Bounds from concavity in the Hubbard model on a chain with four-rings and four sites per cell at n = 3/4

Spin-½ electrons move on an infinite one-dimensional lattice with sites A, B, C and D in each cell. Each cell's bonds, with the far end's cell offset in brackets, are of three types:
  α: A–B, A–D, B–C, C–D
  β: B–B(1), D–D(1)
  γ: B–D(1)
Coordination numbers are 2 for A and C, and 5 for B and D.

  H = −Σ_bonds t T_ij + Σ_sites U d_i,

with T_ij = Σ_σ (c†_iσ c_jσ + h.c.), n_i = n_i↑ + n_i↓ and d_i = n_i↑ n_i↓. Here t = 1 and U = 4. There are n = 3/4 electrons per site, or 3 per cell, and e is the ground-state energy per site. What do energy bounds at other values of U prove about w = ⟨∂H/∂U⟩ per site, in any ground state at U = 4?

Bounds on e and w are rounded outwards (lower ones down, upper ones up). Gaps come from the printed numbers.

Here w = 0.5⟨d_i on A and C⟩ + 0.5⟨d_i on B and D⟩, averaged over equivalent terms. The ground state at U = 4 is a trial state at any other U, so e(U) ≤ e(4) + (U − 4)w. A lower bound at a larger U therefore limits w from below, and one at a smaller U from above.

Lower bounds come from Anderson's argument. In a symmetry-averaged state equivalent terms have equal means, so one cell of H − μ Σ n_i has the same mean as any cluster operator h with the same total coefficient for each type of term. That mean is at least the lowest level of h over all particle numbers. The equivalent sites are A ~ C and B ~ D. The coefficients are optimized on the sites A0 B0 D0 D1, and then on B0 D0 A1 B1 C1 D1 B2 D2, there with T_ij and S_i·S_j allowed on further pairs (S_i the spin at i), in 5 s a point. Sites are named by position, so B1 is site B of cell 1. Upper bounds are from matrix-product states of bond dimension up to 56. The gap between the two is given relative to the energy that the upper bound gains over uncorrelated sites, filled at random so as to minimize just the on-site terms. These have energy 0.

At U = 4, with sites numbered from 1 as listed, the coefficients on four sites, at μ = 0.75, round to
  h = −1.34 T_12 − 2.66 T_13 − 2 T_34 − T_24 + 8 d_1 + 0.23 d_2 + 5.26 d_3 + 2.51 d_4 − 1.5 n_1 − 0.2 n_2 − 0.63 n_3 − 0.67 n_4.
With 0, 1, 2, … electrons the lowest levels are about 0.00, −4.64, −8.048, −8.046, −8.042, −7.56, −5.37, 1.23, 10.00. The proved minimum gives e ≥ [−8.0483 + 0.75 × 3]/4 ≥ −1.450. A separate certificate, not shown, has less rounded coefficients, and its own minimum over all particle numbers gives −1.449.

At U = 8, the coefficients on four sites, at μ = 1.27, round to
  h = −1.35 T_12 − 2.65 T_13 − 2 T_34 − T_24 + 16 d_1 + 1.8 d_2 + 9.31 d_3 + 4.89 d_4 − 2.54 n_1 − 0.37 n_2 − 1.21 n_3 − 0.96 n_4.
The levels are about 0.00, −5.35, −8.796, −8.796, −8.793, −6.92, −2.62, 7.10, 21.84. The proved minimum gives e ≥ [−8.7965 + 1.27 × 3]/4 ≥ −1.247.

The table's other lower bounds, including all those on 8 sites, come from separate certificates that are not shown. Unless stated otherwise, what follows uses the better lower bound in each row.
U | lower bound, 4 sites | lower bound, 8 sites | upper bound | gap
0 | −1.842 | −1.356 | – | –
1 | −1.716 | −1.230 | – | –
2 | −1.611 | −1.140 | −1.071 | 6.4%
3 | −1.523 | −1.071 | – | –
4 | −1.449 | −1.017 | −0.934 | 8.9%
6 | −1.333 | −0.941 | – | –
8 | −1.247 | −0.890 | −0.802 | 11%
12 | −1.135 | −0.830 | – | –
16 | −1.067 | −0.797 | – | –

The chords from U = 4 are:
  to 0: w ≤ (−0.934 + 1.356)/4 ≤ 0.106
  to 1: w ≤ (−0.934 + 1.230)/3 ≤ 0.099
  to 2: w ≤ (−0.934 + 1.140)/2 ≤ 0.103
  to 3: w ≤ (−0.934 + 1.071) ≤ 0.137
  to 6: w ≥ (−0.941 + 0.934)/2 ≥ −0.004
  to 8: w ≥ (−0.890 + 0.934)/4 ≥ 0.011
  to 12: w ≥ (−0.830 + 0.934)/8 ≥ 0.013
  to 16: w ≥ (−0.797 + 0.934)/12 ≥ 0.011
So 0.013 ≤ w ≤ 0.099, from U = 12 and 1. The trial state has 0.053 (uncertified). With four sites the range is −0.012 to 0.227. The short chord to 6 is not the best, and over so small a step the gap 0.083 amounts to 0.042 in w.

At U = 2 the best chords go to 6 and 0: w ≥ (−0.941 + 1.071)/4 ≥ 0.032 and w ≤ (−1.071 + 1.356)/2 ≤ 0.143, against 0.086 in the trial state.
At U = 8 the best chords go to 16 and 4: w ≥ (−0.797 + 0.802)/8 ≥ 0.000 and w ≤ (−0.802 + 1.017)/4 ≤ 0.054, against 0.022 in the trial state.
These two ranges overlap, so they do not prove that w changes at all. Concavity also fills in the table: e(5) is at least the average of −1.017 and −0.941, so at least −0.979, and at most −0.934 + 1 × (0.099) ≤ −0.835.